Which occupied and virtual blocks of T1 and T2 matter: the valence electrons of CAs at 3.60 Å

CAs, with its nuclei 3.60 Å apart along z. We keep 9 electrons in 8 localized ROHF/def2-TZVP orbitals of the doublet, and freeze the other 30. Filled in the mean field: 1 = s(C), 2 = s(As), 3 = px(As), 4 = pz(C). Half filled: 5 = py(As). Empty: 6 = px(C), 7 = py(C), 8 = pz(As).

H = Σ h_pq E_pq + ½ Σ (pq|rs)(E_pq E_rs − δ_qr E_ps), where E_pq = a_p†a_q + b_p†b_q, and a and b annihilate up and down electrons. Our bounds are for this finite model, defined by these rounded integrals, with h_pq = h_qp, (pq|rs) = (qp|rs) = (rs|pq) and all others zero. Repulsion integrals under 2 were replaced by their mean field. All energies are in millihartree.
h11 = −3017, h22 = −2806, h33 = −2274, h44 = −2647, h55 = −2289, h66 = −2679, h77 = −2679, h88 = −2350, h12 = −5, h14 = −96, h18 = −42, h24 = −14, h28 = 111, h36 = −12, h48 = −42, h57 = −8
(11|11) = 578, (11|22) = 147, (11|33) = 143, (11|44) = 540, (11|55) = 143, (11|66) = 570, (11|77) = 571, (11|88) = 168, (22|22) = 450, (22|33) = 391, (22|44) = 154, (22|55) = 396, (22|66) = 144, (22|77) = 144, (22|88) = 392, (33|33) = 377, (33|44) = 149, (33|55) = 339, (33|66) = 142, (33|77) = 141, (33|88) = 337, (44|44) = 542, (44|55) = 149, (44|66) = 516, (44|77) = 517, (44|88) = 176, (55|55) = 390, (55|66) = 141, (55|77) = 141, (55|88) = 341, (66|66) = 608, (66|77) = 546, (66|88) = 164, (77|77) = 609, (77|88) = 164, (88|88) = 381
(14|14) = 112, (16|16) = 117, (17|17) = 117, (18|18) = 4, (23|23) = 84, (25|25) = 85, (28|28) = 82, (35|35) = 21, (38|38) = 22, (46|46) = 29, (47|47) = 29, (48|48) = 14, (58|58) = 22, (67|67) = 31
(11|18) = 21, (11|28) = −27, (11|36) = 14, (11|48) = 59, (11|57) = 9, (22|14) = 21, (22|18) = −4, (22|24) = −2, (22|36) = −11, (22|48) = −29, (22|57) = −8, (33|14) = 19, (33|18) = −3, (33|36) = −11, (33|48) = −23, (33|57) = −6, (44|14) = −3, (44|18) = 17, (44|28) = −29, (44|36) = 13, (44|48) = 57, (44|57) = 8, (55|14) = 19, (55|18) = −3, (55|36) = −9, (55|48) = −24, (55|57) = −7, (66|14) = −3, (66|18) = 20, (66|28) = −25, (66|36) = 15, (66|48) = 56, (66|57) = 9, (77|14) = −3, (77|18) = 20, (77|28) = −25, (77|36) = 14, (77|48) = 56, (77|57) = 10, (88|14) = 25, (88|18) = −3, (88|28) = −2, (88|36) = −8, (88|48) = −26, (88|57) = −5
(12|28) = −2, (13|16) = 4, (14|18) = 17, (14|24) = 2, (14|28) = −7, (14|48) = −2, (15|17) = 3, (16|23) = 4, (16|38) = −2, (16|46) = −2, (16|68) = 6, (17|25) = 4, (17|47) = −2, (17|58) = −2, (17|78) = 6, (18|48) = 4, (23|26) = −4, (24|28) = −9, (25|27) = −3, (28|36) = −2, (34|38) = −3, (36|48) = 3, (45|58) = −3, (46|68) = 5, (47|78) = 5, (48|57) = 2

We want the energy E of the lowest doublet to within 3, using only some blocks of the three-index conditions. A block takes each factor from one class of the mean field's orbitals: occupied (o), {1,2,3,4}; singly occupied (s), {5}; virtual (v), {6,7,8}. The variational 2-RDM (two-electron reduced density matrix) lower bound, or bootstrap, is a semidefinite program. Its unknowns are the one- and two-body moments (expectation values), and it minimizes ⟨H⟩ under conditions that the true state meets. The moments that it finds, the minimizer, need not be those of any state. They can be taken real, and averaged over spin rotations and the changes of orbitals' signs that leave H unchanged. For an open shell, averaging over rotations makes the program smaller but the bound weaker. We start with the sum rules ⟨N⟩ = 9, ⟨E_pq N⟩ = 9⟨E_pq⟩ and ⟨S²⟩ = ¾, and with ⟨O†O⟩ ≥ 0 for every O that removes two electrons (the P condition), adds two (Q) or moves one (G). At each step we try further conditions, shortlist them, and from that list keep the cheapest that meets the target, or else the cheapest that gains at least nine tenths as much as the best. A new block can be a matrix of its own, or share one with other blocks, which adds the entries between them. If it joins the last matrix that we kept, we count only the rise in cost.

For orbital 1, say, α1 = a1†a1, β1 = b1†b1, α1′ = 1 − α1, n1 = E11, m1 = 2 − n1, q1 = n1 − 1, S1 is its spin, and z1, s1 and d1 project on zero, single and double occupation. A configuration lists the number of electrons in each orbital. The upper bound comes from a truncated configuration-interaction (CI) trial state, here CI in the configurations 22111101, 22121100, 02111121, 22211001, 22101102, 02121120, 22221000 and 21121101, at −14352.77. Its main configurations, with their weights rounded down, are 22111101 90.1%, 22121100 6.9%, 02111121 2.0%, 22211001 0.37%, 22101102 0.21%, 02121120 0.15%. We build several such states with the help of full CI, which is affordable here, and pick one with a small error. Full CI also guides the search, by showing how much is left to gain. Numbers are computed in floating point unless they are called proved. Proved bounds are rounded outwards. Unproved energies and gains can be off by 1 in their last digit, as we round them so that they add up. Working uses the printed numbers, an expectation value given without working uses the unrounded moments, and a 0 may be a small number rounded.

Step 1. P, Q and G give −14373.06, which leaves a gap of 20.29. We show a few of the moments, rounded, in units of 10⁻³. We mostly pick ones that differ a lot from the trial state's, or that a test below depends on.
moment | meaning | trial state | minimizer
n7 | electrons in py(C) | 44 | 559
z1 | s(C) empty | 22 | 67
q6n7 | excess electrons in px(C) times electrons in py(C) | 0 | −291
S1·S4 | spin correlation of s(C) and pz(C) | 0 | 27
S5·S6 | spin correlation of py(As) and px(C) | −412 | −41
S6·S7 | spin correlation of px(C) and py(C) | 0 | 67
E61² | a pair from s(C) to px(C) | 0 | −160
Against the trial state, the minimizer changes the terms of H that move no electrons by +24.2. Among the others, it saves most on moving a pair from s(C) to px(C) (−18.7), then an electron from pz(C) to pz(As) (−9.2), then a pair from s(C) to pz(C) (−8.7).

To find the numbered tests, we scan thousands of simple three-index inequalities at the minimizer, and pick a few that it breaks, favouring short ones with a large estimated gain.

Erdahl's T2 condition is ⟨O†O + OO†⟩ ≥ 0 for any sum O of products of a creator followed by two annihilators. The three-body terms cancel. T2′ extends T2 by letting each of its two squares add its own single annihilators, on any of the same orbitals, to O.
(1) This tests the spins and occupations of s(C) and pz(C) with the T2′ operators u = a1E14 and v = m1a4, writing (u,v) for ⟨u†v + vu†⟩.
(u,u) = ⟨m1 − z1 − 2 S1·S4⟩ = 139 − 67 − 2(27) = 18
(v,v) = ⟨m1 + 2 z1⟩ = 139 + 2(67) = 273
(u,v) = ⟨½ m1 + z1⟩ = ½(139) + 67 = 136.5
For O = 2u − v, (O,O) = 4(18) + 273 − 4(136.5) = −201, which is impossible. The trial state gives 0.

T1 is like T2, but for products of three annihilators.
(2) This tests the spins and occupations of s(C), px(C) and py(C) with the T1 operators u = a1a6b7 and v = a1b6a7.
(u,u) = ⟨α1α6β7 + α1′α6′β7′⟩ = ⟨¼ m1 + ¼ n7 − ¼ m1q6 − ¼ m1n7 + ¼ q6n7 + ⅓ S1·S6 − ⅓ S1·S7 − ⅓ S6·S7⟩ = ¼(139) + ¼(559) − ¼(32) − ¼(197) + ¼(−291) + ⅓(26) − ⅓(20) − ⅓(67) ≈ 24.2
(v,v) = ⟨α1β6α7 + α1′β6′α7′⟩ = ⟨¼ m1 + ¼ n7 − ¼ m1q6 − ¼ m1n7 + ¼ q6n7 − ⅓ S1·S6 + ⅓ S1·S7 − ⅓ S6·S7⟩ = ¼(139) + ¼(559) − ¼(32) − ¼(197) + ¼(−291) − ⅓(26) + ⅓(20) − ⅓(67) ≈ 20.2
(u,v) = ⟨−a6†b7†b6a7⟩ = ⟨⅔ S6·S7⟩ = ⅔(67) ≈ 45
For O = u − v, (O,O) = 24.2 + 20.2 − 2(45) ≈ −46, which is impossible. The trial state gives 0.

A condition's cost is its number of Lagrange multipliers: one for an equation or inequality, and r(r + 1)/2 for each spin block with r rows, which makes 6304 for P, Q and G. Its least eigenvalue is that of its matrix at the current minimizer, in the moments' units, with a row for each distinct product of operators. Its gain is the rise in the bound when we add it and solve again.
condition | cost | least eigenvalue | gain
T1 on ooo | 220 | 6.4 | 0.00
T1 on oos | 157 | 4.3 | 0.00
T1 on oov | 1347 | −25 | 0.20
T1 on oss | 10 | 4.2 | 0.00
T1 on osv | 378 | −79 | 0.23
T1 on ovv | 744 | −24 | 2.21
T1 on ssv | 6 | −8.4 | 0.03
T1 on svv | 51 | 4.9 | 0.00
T1 on vvv | 37 | 79 | 0.00
T2 on o†oo | 2380 | −35 | 3.40
T2 on o†os | 664 | −17 | 0.32
T2 on o†ov | 5832 | −36 | 5.89
T2 on o†ss | 10 | −0.92 | 0.00
T2 on o†sv | 378 | −61 | 0.12
T2 on o†vv | 744 | −24 | 0.01
T2 on s†oo | 157 | −0.34 | 0.00
T2 on s†os | 46 | 168 | 0.00
T2 on s†ov | 378 | −83 | 0.30
T2 on s†ss | 1 | 500 | 0.00
T2 on s†sv | 27 | 193 | 0.00
T2 on s†vv | 51 | 2.0 | 0.00
T2 on v†oo | 1347 | −3.4 | 0.00
T2 on v†os | 378 | −64 | 0.08
T2 on v†ov | 3294 | −57 | 0.08
T2 on v†ss | 6 | 0.96 | 0.00
T2 on v†sv | 216 | −27 | 0.02
T2 on v†vv | 423 | 21 | 0.00
We keep T2 on o†ov, and the gap falls to 14.40.

Step 2.
moment | meaning | trial state | minimizer
n7 | electrons in py(C) | 44 | 479
q6 | excess electrons in px(C) | −4 | −284
z1 | s(C) empty | 22 | 44
S5·S6 | spin correlation of py(As) and px(C) | −412 | −74
E61² | a pair from s(C) to px(C) | 0 | −131

(3) This tests a diagonal element of T2 on s(C) and pz(C), with u = b1†a1b4.
(u,u) = ⟨α1β1′β4 + α1′β1β4′⟩ = ⟨½ m1 − z1 − ⅔ S1·S4⟩ = ½(92) − 44 − ⅔(20) ≈ −11.3, which is impossible. The trial state gives 0.

(4) This tests the amplitude for moving a pair from px(C) to py(C) with the T1 operators u = a1a6b6 and v = a1a7b7.
(u,u) = ⟨α1α6β6 + α1′α6′β6′⟩ = ⟨½ + ½ q6 − ½ s6 − ½ m1q6⟩ = 500 + ½(−284) − ½(706) − ½(32) = −11, which is already impossible
(v,v) = ⟨α1α7β7 + α1′α7′β7′⟩ = ⟨½ m1 + d7 − ½ m1n7⟩ = ½(92) + 14 − ½(147) = −13.5, which is already impossible
(u,v) = ⟨a7†b7†b6a6⟩ = ⟨½ E76²⟩ = ½(17) = 8.5
For O = u − v, (O,O) = −11 + (−13.5) − 2(8.5) = −41.5, which is impossible. The trial state gives 0.

From here on we list a block on its own only if its least eigenvalue is negative, and among the six lowest for single blocks. We try only a few shared matrices: up to five that add a block to the last matrix that we kept and, from step 3, up to two that pair new blocks of the other type, T1 or T2. Where there are more to choose from, we compare their least eigenvalues, and favour low ones. We solve with 31 conditions, and list 11.
condition | cost | least eigenvalue | gain
T1 on osv | 378 | −57 | 0.14
T2 on o†oo | 2380 | −26 | 2.61
T2 on o†sv | 378 | −48 | 0.13
T2 on s†ov | 378 | −59 | 0.23
T2 on v†os | 378 | −43 | 0.05
T2 on v†ov | 3294 | −27 | 0.04
T2 on o†ov and o†sv in one matrix | 3258 | −52 | 0.31
T2 on o†ov and o†vv in one matrix | 4776 | −29 | 1.46
T2 on o†ov and s†ov in one matrix | 3258 | −60 | 0.40
T2 on o†ov and s†sv in one matrix | 747 | −60 | 0.26
T2 on o†ov and v†os in one matrix | 3258 | −99 | 0.30
We keep T2 on o†oo, and the gap falls to 11.79.

Step 3. The unit is now 10⁻⁴.
moment | meaning | trial state | minimizer
n7 | electrons in py(C) | 439 | 4963
z1 | s(C) empty | 220 | 363
S5·S6 | spin correlation of py(As) and px(C) | −4119 | −1180
E61² | a pair from s(C) to px(C) | 0 | −1140
E73E65 | electrons from px(As) to py(C) and from py(As) to px(C) | 0 | −3522

(5) This tests the amplitude for moving two electrons from px(As) and py(As) to px(C) and py(C) with the T2 operators u = E73a3, v = E53a6 and w = E56a3.
(u,u) = ⟨½ + ½ q3 − ½ s3 − ½ q3n7⟩ = −34, which is already impossible
(v,v) = ⟨½ − ½ q3q5 + ½ q3q6 − ½ q5q6 − 2 S3·S5⟩ = −104, which is already impossible
(w,w) = ⟨½ − ½ q3q5 + ½ q3q6 − ½ q5q6 − 2 S5·S6⟩ = 7168
(u,v) = ⟨−½ E63E75 − ½ E73E65⟩ = −8
(u,w) = ⟨½ E73E65⟩ = −1761
(v,w) = ⟨−¼ + ¼ q3q5 − ¼ q3q6 + ¼ q5q6 + S3·S5 − S3·S6 + S5·S6⟩ = 2610
For O = 4u − 2v + w, (O,O) = 16(−34) + 4(−104) + 7168 − 16(−8) + 8(−1761) − 4(2610) = −18192, which is impossible. The trial state gives 13278.

(6) This tests the amplitude for moving an electron from pz(C) to pz(As) with the T2 operators u = b1†a1a4 and v = b1†a1a8.
(u,u) = ⟨α1β1′α4 + α1′β1α4′⟩ = ⟨½ m1 − z1 + ⅔ S1·S4⟩ = ½(857) − 363 + ⅔(47) ≈ 97
(v,v) = ⟨α1β1′α8 + α1′β1α8′⟩ = ⟨½ m1 − z1 + ⅔ S1·S8⟩ = ½(857) − 363 + ⅔(−82) ≈ 10.8
(u,v) = ⟨−a8†a4α1′ + a8†a4β1′⟩ = ⟨⅙ E84m1 − ⅓ E81E14⟩ = ⅙(−56) − ⅓(−392) ≈ 121
For O = u − v, (O,O) = 97 + 10.8 − 2(121) ≈ −134, which is impossible. The trial state gives 0.

We solve with 32 conditions, and list 13.
condition | cost | least eigenvalue | gain
T1 on osv | 378 | −401 | 0.12
T2 on o†os | 664 | −222 | 0.19
T2 on o†sv | 378 | −518 | 0.14
T2 on s†ov | 378 | −370 | 0.23
T2 on v†os | 378 | −343 | 0.04
T2 on v†ov | 3294 | −402 | 0.08
T2 on o†oo and o†os in one matrix | 3096 | −222 | 0.19
T2 on o†oo and o†sv in one matrix | 2202 | −543 | 0.20
T2 on o†oo and s†ov in one matrix | 2202 | −370 | 0.32
T2 on o†oo and v†os in one matrix | 2202 | −356 | 0.10
T2 on o†oo and v†ov in one matrix | 8766 | −603 | 0.28
T1 on osv and vvv in one matrix | 619 | −461 | 0.15
T1 on oov and osv in one matrix | 3093 | −429 | 0.36
We keep T1 on oov and osv in one matrix, and the gap falls to 11.43.

Step 4.
moment | meaning | trial state | minimizer
n7 | electrons in py(C) | 439 | 4565
q6n7 | excess electrons in px(C) times electrons in py(C) | 0 | −2490
S6·S7 | spin correlation of px(C) and py(C) | 0 | 517
S7·S8 | spin correlation of py(C) and pz(As) | 0 | −1732
E61² | a pair from s(C) to px(C) | 0 | −989
Against the trial state, the minimizer changes the terms of H that move no electrons by +17.0. Among the others, it saves most on moving a pair from s(C) to px(C) (−11.6), then an electron from pz(C) to pz(As) (−7.9), then a pair from s(C) to pz(C) (−4.7).

(7) This tests the spins and occupations of s(C), px(C) and py(C) with the T1 operators u = a1a6b7, v = a1b6a7 and w = a4a5b6.
(u,u) = ⟨α1α6β7 + α1′α6′β7′⟩ = ⟨¼ m1 + ¼ n7 − ¼ m1q6 − ¼ m1n7 + ¼ q6n7 + ⅓ S1·S6 − ⅓ S1·S7 − ⅓ S6·S7⟩ = 182
(v,v) = ⟨α1β6α7 + α1′β6′α7′⟩ = ⟨¼ m1 + ¼ n7 − ¼ m1q6 − ¼ m1n7 + ¼ q6n7 − ⅓ S1·S6 + ⅓ S1·S7 − ⅓ S6·S7⟩ = 182
(w,w) = ⟨α4α5β6 + α4′α5′β6′⟩ = ⟨¼ + ¼ q4q5 + ¼ q4q6 + ¼ q5q6 + ⅓ S4·S5 − ⅓ S4·S6 − ⅓ S5·S6⟩ = 1400
(u,v) = ⟨−a6†b7†b6a7⟩ = ⟨⅔ S6·S7⟩ = 345
(u,w) = 0
(v,w) = ⟨−a1†a7†a5a4⟩ = ⟨−⅙ E14E75 + ⅙ E74E15⟩ = 102
For O = 8u − 8v + w, (O,O) = 64(182) + 64(182) + 1400 − 128(345) + 16(0) − 16(102) = −21096, which is impossible. The trial state gives 1841.

We solve with 30 conditions, and list 13.
condition | cost | least eigenvalue | gain
T1 on ovv | 744 | −164 | 0.88
T1 on ssv | 6 | −96 | 0.08
T2 on o†os | 664 | −216 | 0.20
T2 on o†sv | 378 | −84 | 0.08
T2 on s†ov | 378 | −48 | 0.08
T2 on v†ov | 3294 | −38 | 0.00
T1 on oov, osv and ooo in one matrix | 1780 | −227 | 0.48
T1 on oov, osv and oos in one matrix | 1489 | −189 | 0.38
T1 on oov, osv and ovv in one matrix | 3696 | −201 | 3.15
T1 on oov, osv and ssv in one matrix | 222 | −195 | 0.22
T1 on oov, osv and svv in one matrix | 789 | −106 | 0.09
T2 on o†os and v†sv in one matrix | 1600 | −587 | 0.49
T2 on o†sv and v†ss in one matrix | 456 | −548 | 0.46
We keep T1 on oov, osv and ovv in one matrix, and the gap falls to 8.28.

Step 5.
moment | meaning | trial state | minimizer
n7 | electrons in py(C) | 439 | 3913
q4 | excess electrons in pz(C) | 702 | −516
S7·S8 | spin correlation of py(C) and pz(As) | 0 | −1166
E84 | an electron from pz(C) to pz(As) | −2498 | −3239
E61² | a pair from s(C) to px(C) | 0 | −647

(8) This tests the amplitude for moving an electron from pz(C) to pz(As) with the T1 operators u = a1a4b4, v = a1a4b8 and w = a1b4a8.
(u,u) = ⟨α1α4β4 + α1′α4′β4′⟩ = ⟨½ + ½ q4 − ½ s4 − ½ m1q4⟩ = 383
(v,v) = ⟨α1α4β8 + α1′α4′β8′⟩ = ⟨¼ + ¼ q4 + ¼ q8 − ¼ m1q4 − ¼ m1q8 + ¼ q4q8 + ⅓ S1·S4 − ⅓ S1·S8 − ⅓ S4·S8⟩ = 3430
(w,w) = ⟨α1β4α8 + α1′β4′α8′⟩ = ⟨¼ + ¼ q4 + ¼ q8 − ¼ m1q4 − ¼ m1q8 + ¼ q4q8 − ⅓ S1·S4 + ⅓ S1·S8 − ⅓ S4·S8⟩ = 3373
(u,v) = ⟨−b8†b4α1′ + b8†b4α4⟩ = ⟨½ E84 − ½ E84m4 − ⅓ E84m1 + ⅙ E81E14⟩ = −1358
(u,w) = ⟨a8†a4α1′ − a8†a4β4⟩ = ⟨−½ E84 + ½ E84m4 + ⅙ E84m1 + ⅙ E81E14⟩ = 1279
(v,w) = ⟨−a4†b8†b4a8⟩ = ⟨⅔ S4·S8⟩ = −3022
For O = 8u + 2v − w, (O,O) = 64(383) + 4(3430) + 3373 + 32(−1358) − 16(1279) − 4(−3022) = −10227, which is impossible. The trial state gives 3599.

We solve with 29 conditions, and list 13.
condition | cost | least eigenvalue | gain
T1 on ssv | 6 | −60 | 0.03
T2 on o†os | 664 | −172 | 0.17
T2 on o†sv | 378 | −110 | 0.08
T2 on s†ov | 378 | −85 | 0.08
T2 on v†oo | 1347 | −22 | 0.01
T2 on v†ss | 6 | −33 | 0.02
T1 on oov, osv, ovv and ooo in one matrix | 2548 | −313 | 1.13
T1 on oov, osv, ovv and oos in one matrix | 2137 | −429 | 0.59
T1 on oov, osv, ovv and ssv in one matrix | 330 | −170 | 0.19
T1 on oov, osv, ovv and svv in one matrix | 1149 | −186 | 0.18
T1 on oov, osv, ovv and vvv in one matrix | 943 | −140 | 0.39
T2 on o†os and v†sv in one matrix | 1600 | −669 | 0.53
T2 on o†sv and v†ss in one matrix | 456 | −527 | 0.45
We keep T1 on oov, osv, ovv and ooo in one matrix, and the gap falls to 7.15.

Step 6.
moment | meaning | trial state | minimizer
n7 | electrons in py(C) | 439 | 3266
s6 | px(C) singly occupied | 9956 | 8339
E84 | an electron from pz(C) to pz(As) | −2498 | −3208
E74E85 | electrons from pz(C) to py(C) and from py(As) to pz(As) | 0 | 577
E84E75 | electrons from pz(C) to pz(As) and from py(As) to py(C) | 0 | −2914

(9) This tests the amplitude for moving two electrons from pz(C) and py(As) to py(C) and pz(As) with the T1 operators u = a4a5b5, v = b5a7a8 and w = a5a7b8.
(u,u) = ⟨α4α5β5 + α4′α5′β5′⟩ = ⟨½ − ½ s5 + ½ q4q5⟩ = 1
(v,v) = ⟨β5α7α8 + β5′α7′α8′⟩ = ⟨¼ − ¼ q5 − ¼ q8 + ¼ q5n7 + ¼ q5q8 + ¼ n7q8 − ⅓ S5·S7 − ⅓ S5·S8 + ⅓ S7·S8⟩ = 1835
(w,w) = ⟨α5α7β8 + α5′α7′β8′⟩ = ⟨¼ − ¼ q5 − ¼ q8 + ¼ q5n7 + ¼ q5q8 + ¼ n7q8 + ⅓ S5·S7 − ⅓ S5·S8 − ⅓ S7·S8⟩ = 1974
(u,v) = ⟨a7†a8†a5a4⟩ = ⟨⅙ E74E85 − ⅙ E84E75⟩ = 582
(u,w) = ⟨−a7†b8†b5a4⟩ = ⟨−⅓ E74E85 − ⅙ E84E75⟩ = 294
(v,w) = ⟨−a5†b8†b5a8⟩ = ⟨⅔ S5·S8⟩ = 1493
For O = 8u − 3v + w, (O,O) = 64(1) + 9(1835) + 1974 − 48(582) + 16(294) − 6(1493) = −13637, which is impossible. The trial state gives 9717.

We solve with 28 conditions, and list 13.
condition | cost | least eigenvalue | gain
T1 on oss | 10 | −1.5 | 0.00
T2 on o†os | 664 | −157 | 0.12
T2 on o†sv | 378 | −29 | 0.01
T2 on s†ov | 378 | −59 | 0.05
T2 on v†os | 378 | −17 | 0.00
T2 on v†ss | 6 | −4.9 | 0.00
T1 on oov, osv, ovv, ooo and oos in one matrix | 2481 | −475 | 0.63
T1 on oov, osv, ovv, ooo and oss in one matrix | 522 | −141 | 0.08
T1 on oov, osv, ovv, ooo and ssv in one matrix | 390 | −137 | 0.11
T1 on oov, osv, ovv, ooo and svv in one matrix | 1341 | −137 | 0.16
T1 on oov, osv, ovv, ooo and vvv in one matrix | 1107 | −127 | 0.33
T2 on o†os and v†sv in one matrix | 1600 | −661 | 0.50
T2 on o†sv and v†ss in one matrix | 456 | −506 | 0.42
We keep T1 on oov, osv, ovv, ooo and oos in one matrix, and the gap falls to 6.52.

Step 7.
moment | meaning | trial state | minimizer
n7 | electrons in py(C) | 439 | 2963
s4 | pz(C) singly occupied | 9256 | 8344
S4·S8 | spin correlation of pz(C) and pz(As) | −4015 | −4628
S5·S7 | spin correlation of py(As) and py(C) | 0 | −827
E84 | an electron from pz(C) to pz(As) | −2498 | −3174
Against the trial state, the minimizer changes the terms of H that move no electrons by +15.2. Among the others, it saves most on moving an electron from pz(C) to pz(As) (−9.0), then a pair from s(C) to px(C) (−5.5), then a pair from s(C) to pz(C) (−3.0).

(10) This tests the spins and occupations of pz(C), py(As) and pz(As) with the T2 operators u = b4†a4a8, v = b3†a3a8 and w = b5†a5a8.
(u,u) = ⟨α4β4′α8 + α4′β4α8′⟩ = ⟨½ s4 + ⅔ S4·S8⟩ = ½(8344) + ⅔(−4628) ≈ 1087
(v,v) = ⟨α3β3′α8 + α3′β3α8′⟩ = ⟨½ s3 + ⅔ S3·S8⟩ = ½(9826) + ⅔(2204) ≈ 6382
(w,w) = ⟨α5β5′α8 + α5′β5α8′⟩ = ⟨½ s5 + ⅔ S5·S8⟩ = ½(9947) + ⅔(2240) ≈ 6467
(u,v) = ⟨−a3†b4†b3a4⟩ = ⟨⅔ S3·S4⟩ = ⅔(−3838) ≈ −2559
(u,w) = ⟨−a4†b5†b4a5⟩ = ⟨⅔ S4·S5⟩ = ⅔(−4176) = −2784
(v,w) = ⟨−a3†b5†b3a5⟩ = ⟨⅔ S3·S5⟩ = ⅔(2423) ≈ 1615
For O = 4u + v + w, (O,O) = 16(1087) + 6382 + 6467 + 8(−2559) + 8(−2784) + 2(1615) = −9273, which is impossible. The trial state gives 7382.

We solve with 26 conditions, and list 12.
condition | cost | least eigenvalue | gain
T1 on ssv | 6 | −35 | 0.01
T2 on o†os | 664 | −102 | 0.07
T2 on o†sv | 378 | −2.0 | 0.00
T2 on s†ov | 378 | −47 | 0.02
T2 on v†os | 378 | −2.0 | 0.00
T2 on v†ss | 6 | −31 | 0.01
T1 on oov, osv, ovv, ooo, oos and oss in one matrix | 586 | −91 | 0.05
T1 on oov, osv, ovv, ooo, oos and ssv in one matrix | 438 | −170 | 0.15
T1 on oov, osv, ovv, ooo, oos and svv in one matrix | 1503 | −119 | 0.25
T1 on oov, osv, ovv, ooo, oos and vvv in one matrix | 1241 | −98 | 0.24
T2 on o†os and v†sv in one matrix | 1600 | −639 | 0.39
T2 on o†os and o†sv in one matrix | 2002 | −113 | 0.09
We keep T2 on o†os and v†sv in one matrix, and the gap falls to 6.13.

We stop here, at our limit of seven steps.

These seven additions cost 21630, and fall short of the target. Leaving out each matrix in turn would lose 3.33, 1.83, 5.09 and 0.39. For comparison, P, Q and G would leave 12.77 with all of T1 at a cost of 15792, or 3.37 with all of T2′ at a cost of 164856.

For the member of the multiplet with Sz = S, which S₊ annihilates, instead of the average over rotations, P, Q and G alone would cost 18200 and leave an energy gap of 18.07.

For the conditions that we kept, the Lagrange multipliers write H as a constant plus terms with nonnegative expectation values (a sum-of-squares certificate, too long to print). Rounding them and the trial state, checking in exact arithmetic and rounding the result outwards proves −14358.91 ≤ E ≤ −14352.77.
Evaluating the certificate in the trial state shows where the remaining gap is, rounded so as to add up: 0.03 in P, 1.17 in Q, 3.20 in G, 0.05 in T2 on o†ov, 0.04 in T2 on o†oo, 1.45 in T1 on oov, osv, ovv, ooo and oos in one matrix and 0.19 in T2 on o†os and v†sv in one matrix. Full CI gives −14353.90, so 1.13 of the gap is the trial state's own error.